Weighted cluster bounds for the spinless model with two repulsions on the square lattice at n = 1/2

Spinless fermions move on an infinite two-dimensional lattice. The bond vectors, in the lattice basis, are of two types:
  α: (1,0), (0,1), with t = 1, V = 1
  β (farther pairs): (1,1), (1,−1), with t = 0, V = 0.5
Each site has eight bonds.

  H = Σ_bonds [−t T_ij + V q_i q_j],

with T_ij = c†_i c_j + h.c. and q_i = n_i − ½. There are n = 1/2 fermions per site, and e is the ground-state energy per site. How well do clusters of 2 to 14 sites bound e from below?

Bounds are rounded outwards (lower ones down, upper ones up), and a tiny safety margin can shift even round values. Unless stated otherwise, gaps and percentages come from the printed numbers.

Single bonds. First write H as a sum of two-site operators h.
  α, 2 per cell: h = −T_12 + q_1 q_2. With N = 0 to 2 fermions the lowest levels are 0.25, −1.25 and 0.25.
  β, 2 per cell: h = 0.5 q_1 q_2. The levels are 0.125, −0.125 and 0.125.
The minima add, so e ≥ 2 × (−1.25) + 2 × (−0.125) = −2.7500.

Upper bounds come from trial states. Uncorrelated sites, filled at random, have energy 0. A Hartree–Fock state in a doubled cell (densities that differ by up to 0.31 on equivalent sites) gives e ≤ −0.9006. Separate strips holding 17/20 of the bonds, in matrix-product states of bond dimension 50, give e ≤ −0.8614. A gap is the distance from a lower bound to −0.9006, relative to the energy 0.9006 gained over the uncorrelated sites.

Anderson's clusters. Averaging a ground state over the lattice's symmetries keeps its energy and gives equivalent terms equal means. So if a cluster operator h has the same total coefficient, for each type of term, as one cell of H, then e = ⟨h⟩, which is at least the lowest level λ of h over all sectors of particle number. Particle–hole symmetry makes a chemical potential unnecessary. A cluster's means refer to the lowest state of h, or to a mixture if there are several. The table gives the lower bound on e when each total is shared equally, and when the shares are optimized. Sites are named by position, so 10 is the site at (1,0).
row | sites | shape | bonds | largest sector | equal weights | optimized | gap | seconds
(a) | 00 01 10 | triangle | 2α 1β | 3 | −1.6643 | −1.6643 | 85% | <0.1
(b) | 00 01 10 11 | complete graph | 4α 2β | 6 | −1.2501 | −1.2501 | 39% | <0.1
(c) | 00 01 02 10 11 | five triangles | 5α 3β | 10 | −1.3046 | −1.1822 | 31% | <0.1
(d) | 00 01 02 10 11 12 | eight triangles | 7α 4β | 20 | −1.2817 | −1.1688 | 30% | <0.1
(e) | 01 02 10 11 12 20 21 | ten triangles | 8α 6β | 35 | −1.1571 | −1.0822 | 20% | 0.1
(f) | 00 01 02 10 11 12 21 | ten triangles | 8α 6β | 35 | −1.2498 | −1.1305 | 26% | 0.2
(g) | 00 01 02 10 11 12 20 21 | 13 triangles | 10α 7β | 70 | −1.1783 | −1.0737 | 19% | 0.3
(h) | 00 01 02 10 11 12 20 21 22 | 16 triangles | 12α 8β | 126 | −1.1053 | −1.0479 | 16% | 0.1
(i) | 01 02 03 10 11 12 13 21 22 23 | 18 triangles | 13α 10β | 252 | −1.1245 | −1.0393 | 15% | 0.7
(j) | 00 01 02 03 10 11 12 13 20 21 22 23 | 24 triangles | 17α 12β | 924 | −1.1261 | −1.0331 | 15% | 1
(k) | 01 02 03 10 11 12 13 20 21 22 23 30 31 32 | 30 triangles | 20α 16β | 3432 | −1.0665 | −1.0004 | 11% | 5
With equal weights (c), (d), (g), (i) and (j) each lose to some smaller cluster. Optimized, (h) with 9 sites beats every equal-weight row.

Number the sites as listed, from 1. Row (c) has bonds α 12 14 23 25 45, β 15 24 35. Its optimized weights round to
  h = −0.6 T_12 − 0.47 T_14 − 0.49 T_25 − 0.44 T_45 + 0.07 q_1 q_2 + 0.07 q_1 q_4 + 0.82 q_2 q_3 + 0.75 q_2 q_5 + 0.29 q_4 q_5 + 0.14 q_1 q_5 + 0.23 q_2 q_4 + 0.63 q_3 q_5.
With 0, 1, 2, … fermions the lowest levels are about 0.75, −0.94, −1.186, −1.186, −0.94, 0.75. The proved minimum gives e ≥ −1.1863. A separate certificate, not shown, has less rounded coefficients, and its own minimum over all particle numbers gives −1.1822.

Row (d) has bonds α 12 14 23 25 36 45 56, β 15 24 26 35. Its optimized weights round to
  h = −0.99(T_12 + T_23 + T_45 + T_56)/4 − 0.5(T_14 + T_36)/2 − 0.51 T_25 + 1.38(q_1 q_2 + q_2 q_3 + q_4 q_5 + q_5 q_6)/4 − 0.03(q_1 q_4 + q_3 q_6)/2 + 0.65 q_2 q_5 + (q_1 q_5 + q_2 q_4 + q_2 q_6 + q_3 q_5)/4.
The levels are about 0.75, −0.80, −1.09, −1.169, −1.09, −0.80, 0.75. The proved minimum gives e ≥ −1.1690. A separate certificate with less rounded coefficients gives −1.1688.

Row (h) has bonds α 12 14 23 25 36 45 47 56 58 69 78 89, β 15 24 26 35 48 57 59 68. In its certificate, h is the sum over rows of the coefficient times the average of the operators.
operators | equal share | mean at equal shares (uncertified) | optimized coefficient, rounded
T_ij on α bonds, total −2:
  T_12, T_14, T_23, T_36, T_47, T_69, T_78, T_89 | 2/3 | 0.53 | −0.89
  T_25, T_45, T_56, T_58 | 1/3 | 0.35 | −1.11
q_i q_j on α bonds, total 2:
  q_1 q_2, q_1 q_4, q_2 q_3, q_3 q_6, q_4 q_7, q_6 q_9, q_7 q_8, q_8 q_9 | 2/3 | −0.11 | 0.5
  q_2 q_5, q_4 q_5, q_5 q_6, q_5 q_8 | 1/3 | −0.07 | 1.5
q_i q_j on β bonds, total 1:
  q_1 q_5, q_3 q_5, q_5 q_7, q_5 q_9 | 1/2 | 0.04 | 0.65
  q_2 q_4, q_2 q_6, q_4 q_8, q_6 q_8 | 1/2 | 0.01 | 0.35
The levels are about 0.75, −0.63, −0.83, −1.013, −1.048, −1.048, −1.013, −0.83, −0.63, 0.75. The proved minimum gives e ≥ −1.0480. A separate certificate with less rounded coefficients gives −1.0479. Equal weights let ⟨T_12⟩ exceed ⟨T_25⟩ by 0.18, and the optimum brings both to about 0.45.

Reweighting (h) gains 0.0574, or 28% of its gap at equal weights. By the unrounded bounds of separate runs, reweighting only T_ij gives 54% of that gain and only q_i q_j gives 27%.

The gap 0.1473 of (h) splits among the terms of H by the difference of their uncertified means:
term | coefficient per site | mean in the bound | in the best trial state | part of the gap
T_ij on α bonds | −2 | 0.4516 | 0.3968 | 0.1096
q_i q_j on α bonds | 2 | −0.0776 | −0.0642 | 0.0268
q_i q_j on β bonds | 1 | 0.0106 | 0.0214 | 0.0108
These approximate parts add up to 0.1472.

Result: −1.0004 ≤ e ≤ −0.9006, a gap of 11%. The lower bound comes from row (k), by a separate certificate that is not shown.